A two-electron InP quantum dot in a magnetic field

Two electrons move in a continuous plane with ħω₀ = 2 meV of parabolic confinement and a perpendicular field of 3 T. InP is modelled by one band with m* = 0.08, dielectric constant 12.5 and |g*| = 1.3, taking 1 hartree = 27211.4 meV and μ_B = 0.057884 meV/T as exact. Is the ground state a singlet or a triplet?

Bounds on ε, on energies and on the fields at which levels change order are rounded outwards (lower ones down, upper ones up). Percentages come from the printed bounds.

In meV, ½ħω_c = 0.057884 × 3/0.08 = 2.1707, ħω = √(2² + 2.1707²) = 2.9516, and the effective hartree is 27211.4 × 0.08/12.5² = 13.932. So the relative motion is p² + r²/4 + λ/r with λ = √(13.932/2.9516) = 2.1726. If λ/r raises its lowest level of angular momentum m by ε, the energy is 2.9516(2 + m + ε) − 2.1707m, less 1.3 × 0.057884 × 3 = 0.2257 for the triplets of odd m. Only m ≥ 0 can win.

In the free state, Bazley gives ε ≥ min(λ/⟨r⟩, 2), and first order ε ≤ λ⟨r⟩/(2m + 1). The tangent 1/r ≥ 3/2a − r²/2a³ leaves an oscillator.
m | ⟨r⟩ | Bazley | a | tangent | first order
0 | √(π/2) | 1.733 | 1.9 | 1.7152 + 1(√0.3665 − 1), so 1.320 | 2.723
1 | (3/2)√(π/2) | 1.155 | 2.3 | 1.4169 + 2(√0.6429 − 1), so 1.020 | 1.362
2 | (15/8)√(π/2) | 0.924 | 2.6 | 1.2534 + 3(√0.7528 − 1), so 0.856 | 1.022

Now let f be that state times n powers of r. Rayleigh–Ritz gives upper bounds, and the inner projection λ/r ≥ λ|g⟩⟨g|r|g⟩⁻¹⟨g|, on the functions g = (free Hamiltonian − energy)f, gives lower ones.
m | at λ = 0 | simple bounds | n = 8
0 | 5.903 | [11.018, 13.941] | [11.30540, 11.30541]
1 | 6.458 | [9.867, 10.479] | [10.09325, 10.09326]
2 | 7.465 | [10.192, 10.482] | [10.33655, 10.33656]
The tangent at a = 3 puts m = 3 above 10.234 even with the Zeeman term, and rises by about 0.53 for each further m. So the ground state is the m = 1 triplet, with the m = 2 singlet 0.24329 to 0.24331 meV higher. Of the listed m, the simple bounds would leave m = 1 and 2 open.

The first five m have these energies at other fields, where a higher m may lie lower.
B (T) | ħω | λ | m = 0 | m = 1 | m = 2 | m = 3 | m = 4
0 | √(4 + 0²) = 2.000 | 2.639 | [8.224, 8.225] | [8.937, 8.938] | [10.341, 10.342] | [11.995, 11.996] | [13.765, 13.766]
0.75 | √(4 + 0.5427²) = 2.072 | 2.593 | [8.465, 8.466] | [8.613, 8.614] | [9.589, 9.590] | [10.709, 10.710] | [12.060, 12.061]
1.5 | √(4 + 1.0853²) = 2.2755 | 2.474 | [9.135, 9.136] | [8.781, 8.782] | [9.437, 9.438] | [10.141, 10.142] | [11.197, 11.198]
4.5 | √(4 + 3.256²) = 3.821 | 1.909 | [13.991, 13.992] | [12.050, 12.051] | [12.058, 12.059] | [11.783, 11.784] | [12.359, 12.360]
6 | √(4 + 4.341²) = 4.780 | 1.707 | [16.855, 16.856] | [14.263, 14.264] | [14.127, 14.128] | [13.546, 13.547] | [14.065, 14.066]
9 | √(4 + 6.512²) = 6.812 | 1.430 | [22.692, 22.693] | [18.946, 18.947] | [18.656, 18.657] | [17.588, 17.589] | [18.119, 18.120]

These selected pairs of levels provably change order:
m | n | between (T) | width/upper end | time
0 and 1 | 2 | 0.84 and 1.14 | 26% | 0.32 s
0 and 1 | 3 | 0.96139 and 0.96149 | 0.010% | 0.27 s
0 and 1 | 4 | 0.96144 and 0.96145 | 0.0010% | 0.26 s
1 and 3 | 8 | 3.79560 and 3.79561 | 0.00026% | 0.28 s
1 and 2 | 8 | 4.56922 and 4.56923 | 0.00022% | 0.28 s